Building a superpotential for a sum of two powers, one function at a time

In the continuum in three dimensions, H = −∇² + V(r) (ħ = 1, mass ½), with V(r) = r^(3/2) − 1/r. Bound the lowest level E with ℓ = 0 and with ℓ = 1 by factorizing H. Errors are relative to the kinetic energy.

Bounds are rounded outwards (lower ones down, upper ones up). Errors come from the printed numbers, unless stated otherwise.

For ℓ = 0 and any φ(r), let A = d/dr − 1/r + φ. On reduced radial functions H = A†A + L, where L = V + φ′ + 2φ/r − φ², so E ≥ inf L (Barta), as A†A ≥ 0. If the solution of Au = 0 has a finite norm and energy, it gives the upper bound ⟨L⟩. Maximizing inf L is a convex problem. Of 33 candidate terms, each step adds the one that does best and can be rounded and proved in interval arithmetic, with near ties going to the shorter formula. A few of the others, picked by rank, are compared with it, using unrounded and uncertified optima. The tables give each step's bounds, L at a few radii, and the time to round and prove the lower bound. Errors are measured from the middle of the node count's interval.

1. Alone, √(0.2 + r) leaves an error of 14%. Using a constant instead would make it 3.0 times as large, and using 1/(5 + r) instead would make it 3.9 times as large. With φ = 1.12√(0.2 + r), L = −1/r − 0.25088 − 1.2544r + r^(3/2) + 2.24√(0.2 + r)/r + 0.56/√(0.2 + r) ≥ 1.39, tightest at r ≈ 1.3. Here u = r exp(−56(0.2 + r)^(3/2)/75).
2. Adding r/√(0.25 + r²) removes 79% of the error. That gain would be 88% as large with r e^(−2r), 29% with 1/√r and 15% with r^(3/4). With φ = 1.55√(0.2 + r) − 0.607r/√(0.25 + r²), L = −1/r − 0.4805 − 2.4025r + r^(3/2) + 3.1√(0.2 + r)/r + 1.8817r√(0.2 + r)/√(0.25 + r²) + 0.775/√(0.2 + r) − 1.821/√(0.25 + r²) − 0.368449r²/(0.25 + r²) + 0.607r²/(0.25 + r²)^(3/2) ≥ 1.563, tightest at r ≈ 0.56 and 1.4. Here u = r exp(0.607√(0.25 + r²) − 31(0.2 + r)^(3/2)/30).
3. Adding r/√(25 + r²) removes 45% of the error. That gain would be 98% as large with r^(3/4), 72% with √(5 + r) and under 1% with 1/r. With φ = 1.12√(0.2 + r) − 0.28r/√(0.25 + r²) + 0.82r/√(25 + r²), φ′ = 0.56/√(0.2 + r) − 0.56/(1 + 4r²)^(3/2) + 20.5/(25 + r²)^(3/2) and L ≥ 1.584, tightest at r ≈ 0.37 and 1.4.
4. Adding √(2 + r) removes 81% of the error. That gain would be 99% as large with 1/(0.5 + r). With φ = −0.5√(0.2 + r) + 0.08r/√(0.25 + r²) + 3.66r/√(25 + r²) + 0.5178√(2 + r), φ′ = −0.25/√(0.2 + r) + 0.16/(1 + 4r²)^(3/2) + 91.5/(25 + r²)^(3/2) + 0.2589/√(2 + r) and L ≥ 1.6043, tightest at r ≈ 0.68 and 1.6.
5. Adding a constant removes 88% of the error. That gain would be 91% as large with r e^(−0.04r²). With φ = −0.77√(0.2 + r) + 0.052r/√(0.25 + r²) − 0.48r/√(25 + r²) + 3.6755√(2 + r) − 4.33459, φ′ = −0.385/√(0.2 + r) + 0.104/(1 + 4r²)^(3/2) − 12/(25 + r²)^(3/2) + 1.83775/√(2 + r) and L ≥ 1.60861, tightest at r ≈ 0.28, 0.90 and 1.9.

A validated node count gives 1.60920449 < E < 1.60920450, with a kinetic energy near 1.55.
step | lower | error | upper | error | L(0.2) | L(0.58) | L(1) | L(1.7) | L(3) | time
1 | 1.39 | 14% | 1.6179 | 0.56% | 2.56 | 1.78 | 1.46 | 1.47 | 2.50 | 20 ms
2 | 1.563 | 3.0% | 1.6107 | 0.096% | 2.322 | 1.566 | 1.575 | 1.576 | 2.014 | 40 ms
3 | 1.584 | 1.6% | 1.60992 | 0.046% | 1.656 | 1.602 | 1.597 | 1.603 | 2.090 | 90 ms
4 | 1.6043 | 0.32% | 1.60931 | 0.0068% | 1.6108 | 1.6050 | 1.6066 | 1.6047 | 1.832 | 0.1 s
5 | 1.60861 | 0.038% | 1.60920514 | 0.000042% | 1.61199 | 1.60914 | 1.60863 | 1.60863 | 1.60936 | 0.3 s

Refitting without one term multiplies the final unrounded error by 15 (√(0.2 + r)), 5.2 (r/√(0.25 + r²)), 1.6 (r/√(25 + r²)), 9.2 (√(2 + r)) and 7.9 (a constant). At step 5 the dual optimum (uncertified), the lowest-energy distribution that these terms can't rule out, puts probabilities 0.1096, 0.5683, 0.3208 and 0.0013 at r ≈ 0.288, 0.884, 1.78 and 4.49. Its ⟨r⟩ ≈ 1.11 and ⟨V⟩ ≈ 0.0595 compare with the true 1.11 and 0.0600.

For ℓ = 1, L = V + φ′ + 4φ/r − φ².

1. Alone, √(0.5 + r) leaves an error of 16%. Using a constant instead would make it 2.1 times as large, and using 1/(5 + r) instead would make it 2.7 times as large. With φ = 0.9√(0.5 + r), L = −1/r − 0.405 − 0.81r + r^(3/2) + 3.6√(0.5 + r)/r + 0.45/√(0.5 + r) ≥ 3.26, tightest at r ≈ 1.5. Here u = r² exp(−0.6(0.5 + r)^(3/2)).
2. Adding r/√(0.25 + r²) removes 90% of the error. That gain would be 96% as large with r/(1 + r²). With φ = 2√(0.5 + r) − 1.606r/√(0.25 + r²), L = −1/r − 2 − 4r + r^(3/2) + 8√(0.5 + r)/r + 6.424r√(0.5 + r)/√(0.25 + r²) + 1/√(0.5 + r) − 8.03/√(0.25 + r²) − 2.579236r²/(0.25 + r²) + 1.606r²/(0.25 + r²)^(3/2) ≥ 3.549, tightest at r ≈ 1.2. Here u = r² exp(1.606√(0.25 + r²) − 4(0.5 + r)^(3/2)/3).
3. Adding r^(3/4) removes 73% of the error. That gain would be 66% as large with r/√(25 + r²). With φ = 0.5√(0.5 + r) − 0.41r/√(0.25 + r²) + 0.7133r^(3/4), φ′ = 0.25/√(0.5 + r) − 0.82/(1 + 4r²)^(3/2) + 0.534975/r^(1/4) and L ≥ 3.5737, tightest at r ≈ 0.72 and 2.0.

A validated node count gives 3.5828542 < E < 3.5828543, with a kinetic energy near 2.03.
step | lower | error | upper | error | L(0.5) | L(1.1) | L(1.6) | L(2.3) | L(3) | time
1 | 3.26 | 16% | 3.639 | 2.8% | 5.19 | 3.44 | 3.27 | 3.67 | 4.51 | 20 ms
2 | 3.549 | 1.7% | 3.5859 | 0.15% | 4.386 | 3.550 | 3.553 | 3.552 | 3.605 | 50 ms
3 | 3.5737 | 0.45% | 3.582909 | 0.0027% | 3.6213 | 3.5837 | 3.5782 | 3.5779 | 3.6228 | 80 ms

At step 3 the dual optimum (uncertified), the lowest-energy distribution that these terms can't rule out, puts probabilities 0.2265 and 0.7735 at r ≈ 0.7588 and 1.944. Its ⟨r⟩ ≈ 1.68 and ⟨V⟩ ≈ 1.55 compare with the true 1.67 and 1.55.

These factorizations alone put the excitation energy between 1.9644 and 1.9743.